Electrons at fillings 1/6, 2/7 and 1/2 of the lowest Landau level, with Rytova–Keldysh screening

Spin-polarized electrons on the infinite plane are confined to the lowest Landau level, with ν particles per flux quantum. Lengths are in magnetic lengths ℓ, and energies in e²/ℓ. The sheet is polarizable, with screening length 4. The pair potential is v(r) = ∫₀^∞ exp(−z) dz/√(r² + 16z²), with transform v̂(k) = 2π/(k(1 + 4k)). We bound ε, the least interaction energy per particle less the uniform mean field, in this projected model.

Bounds are rounded outwards: lower ones and their terms down, and upper ones (the trial states' energies) up. Gaps and percentages come from the printed numbers.

The guiding centres Rⱼ have a structure factor s = ⟨|Σⱼ exp(ik·Rⱼ)|²⟩/N ≥ 0, averaged over angles and without the mean density's peak. Write x = k² and [f] = ∫s f exp(−x/2) dx. A particle has on average aₘ = 2ν − 2(−1)ᵐ + [Lₘ] ≥ 0 partners of relative angular momentum m, with Laguerre's Lₘ(x). The statistics make aₘ = 0 for even m. With U = v̂/(4π), ε = ε₀ + [U]/2, where ε₀ = −½∫U exp(−x/2) dx = −0.21144, rounded down. Since s ≥ 0, any W ≤ U has [W] ≤ [U]. A certificate is a W whose moment the constraints bound from below. Interval arithmetic proves each inequality for all x > 0.

Those are the pair constraints. For three-fermion operators O, ⟨O†O + OO†⟩ ≥ 0 gives matrix conditions on the same unknowns. T2 is for a pair with odd m and a hole with angular momentum j about it, up to some m + j. Its diagonal is aₘ/4 + [ψ] ≥ 1, where ψ = 2(i!/(i + l)!) xˡ Lᵢ⁽ˡ⁾(x)² exp(−x/2), i = min(m, j) and l = |m − j|. T1 is for three particles, up to some total angular momentum, and starts with 3a₁ + a₃ ≥ 16 − 16/(3ν).

ν = 1/6.
W = 0.099L₀ + 0.0341L₁ + 0.0118L₂ + 0.0039L₃ = 0.1488 − 0.0694x + 0.0235x²/2 − 0.0039x³/6 ≤ U

x | 0.5 | 1 | 1.6 | 4 | 7.4 | 10 | 15
U | 0.1847 | 0.1000 | 0.0652 | 0.0278 | 0.0155 | 0.0116 | 0.0078
W | 0.1170 | 0.0905 | 0.0652 | 0.0176 | 0.0153 | −0.0202 | −0.4422

So [W] = 0.1456 − 0.2976ν + 0.0341a₁ + 0.0039a₃, and ε ≥ −0.21144 + 0.04800 = −0.16344.

ν = 2/7.
W = 0.08995L₀ + 0.02711L₁ + 0.00918L₂ + 0.00292L₃ + 0.00071L₄ + 0.00011L₅ = 0.12998 − 0.05762x + 0.0233x²/2 − 0.00686x³/6 + 0.00126x⁴/24 − 0.00011x⁵/120 ≤ U

x | 0.5 | 1 | 2.2 | 4 | 7.8 | 10 | 15 | 20.1
U | 0.1847 | 0.1000 | 0.0486 | 0.0278 | 0.0147 | 0.0116 | 0.0078 | 0.0059
W | 0.1039 | 0.0829 | 0.0486 | 0.0252 | 0.0146 | 0.0088 | −0.0101 | −0.0442

So [W] = 0.1394 − 0.25996ν + 0.02711a₁ + 0.00292a₃ + 0.00011a₅, and ε ≥ −0.21144 + 0.03256 = −0.17888.

ν = 1/2. Use T2 for m = 1 and j = 4, with ψ = (1/12)x³(4 − x)² exp(−x/2). The optimum with pair constraints alone violates it, with a₁/4 + [ψ] = 0.572.
W = 0.0728L₀ + 0.02205L₁ + 0.0041L₂ + 0.0069L₃ + 0.0054ψ = 0.10585 − 0.05095x + 0.0248x²/2 − 0.0069x³/6 + 0.0054ψ ≤ U

x | 0.5 | 1 | 2 | 2.9 | 4 | 5.4 | 7 | 10
U | 0.1847 | 0.1000 | 0.0531 | 0.0376 | 0.0278 | 0.0209 | 0.0163 | 0.0116
W | 0.0839 | 0.0686 | 0.0496 | 0.0374 | 0.0269 | 0.0206 | 0.0043 | −0.2045

So [W] = 0.03225 + 0.0054(a₁/4 + [ψ] − 1) + 0.0069(3a₁ + a₃ − 16/3), and ε ≥ −0.21144 + 0.01612 = −0.19532.

Upper bounds come from Hartree–Fock states. Uniform occupation gives νε₀, and each density wave adds its direct energy less its exchange.

State | ν = 1/6 | ν = 2/7 | ν = 1/2
uniform occupation | −0.0352 | −0.0604 | −0.1057
stripes | −0.1333 (period 5.9) | −0.1531 (period 4.8) | −0.1738 (period 4.4)
triangular Wigner crystal | −0.1521 | −0.1672 | −0.1786
triangular crystal of 2-particle bubbles | −0.1196 | −0.1522 | −0.1769

Optimized lower bounds follow, first from the pair constraints up to a given m, and last with one group of them left out.

Constraints | ν = 1/6 | ν = 2/7 | ν = 1/2 | Time
s ≥ 0 alone | −0.2115 | −0.2115 | −0.2115 | –
m ≤ 1 | −0.1741 | −0.1837 | −0.1976 | 0.05 s
m ≤ 3 | −0.1634 | −0.1792 | −0.1976 | 0.05 s
m ≤ 5 | −0.1596 | −0.1789 | −0.1976 | 0.08 s
m ≤ 7 | −0.1584 | −0.1787 | −0.1967 | 0.07 s
m ≤ 11 | −0.1582 | −0.1786 | −0.1966 | 0.1 s
m ≤ 15 | −0.1582 | −0.1786 | −0.1966 | 0.1 s
m ≤ 19 | −0.1581 | −0.1786 | −0.1966 | 0.1 s
pairs and T1 to 15 | −0.1581 | −0.1786 | −0.1923 | 0.2 s
pairs and T2 to 4 | −0.1581 | −0.1786 | −0.1963 | 0.2 s
pairs and T2 to 10 | −0.1581 | −0.1771 | −0.1912 | 0.5 s
pairs and T1 to 15 and T2 to 16 | −0.1580 | −0.1761 | −0.1907 | 1.6 s
m ≤ 19 without the statistics' zeros | −0.1581 | −0.1788 | −0.1974 | –
m ≤ 19 without aₘ ≥ 0 | −0.1868 | −0.1903 | −0.1967 | –

With gaps relative to the best trial state's gain over uniform occupation:
At ν = 1/6, −0.1580 ≤ ε ≤ −0.1521 (5.0%); T1 and T2 close 1.7% of the gap that pairs leave.
At ν = 2/7, −0.1761 ≤ ε ≤ −0.1672 (8.3%); T1 and T2 close 22% of the gap that pairs leave.
At ν = 1/2, −0.1907 ≤ ε ≤ −0.1786 (17%); T1 and T2 close 33% of the gap that pairs leave.

The first amplitudes at the relaxations' optima are uncertified, and 0 means under 0.0005.

m | 1 | 3 | 5 | 7
pseudopotential Vₘ | 0.265 | 0.200 | 0.169 | 0.150
ν = 1/6: aₘ with pair constraints | 0 | 0 | 0 | 0
with T1 and T2 | 0 | 0 | 0 | 0
in the best trial state | 0.002 | 0.05 | 0.29 | 0.81
ν = 2/7: aₘ with pair constraints | 0 | 0 | 2.73 | 3.58
with T1 and T2 | 0 | 0.65 | 2.27 | 0.99
in the best trial state | 0.13 | 0.90 | 1.81 | 1.74
ν = 1/2: aₘ with pair constraints | 0.17 | 4.62 | 1.62 | 0
with T1 and T2 | 0.72 | 3.19 | 2.03 | 1.28
in the best trial state | 1.18 | 2.57 | 1.99 | 1.50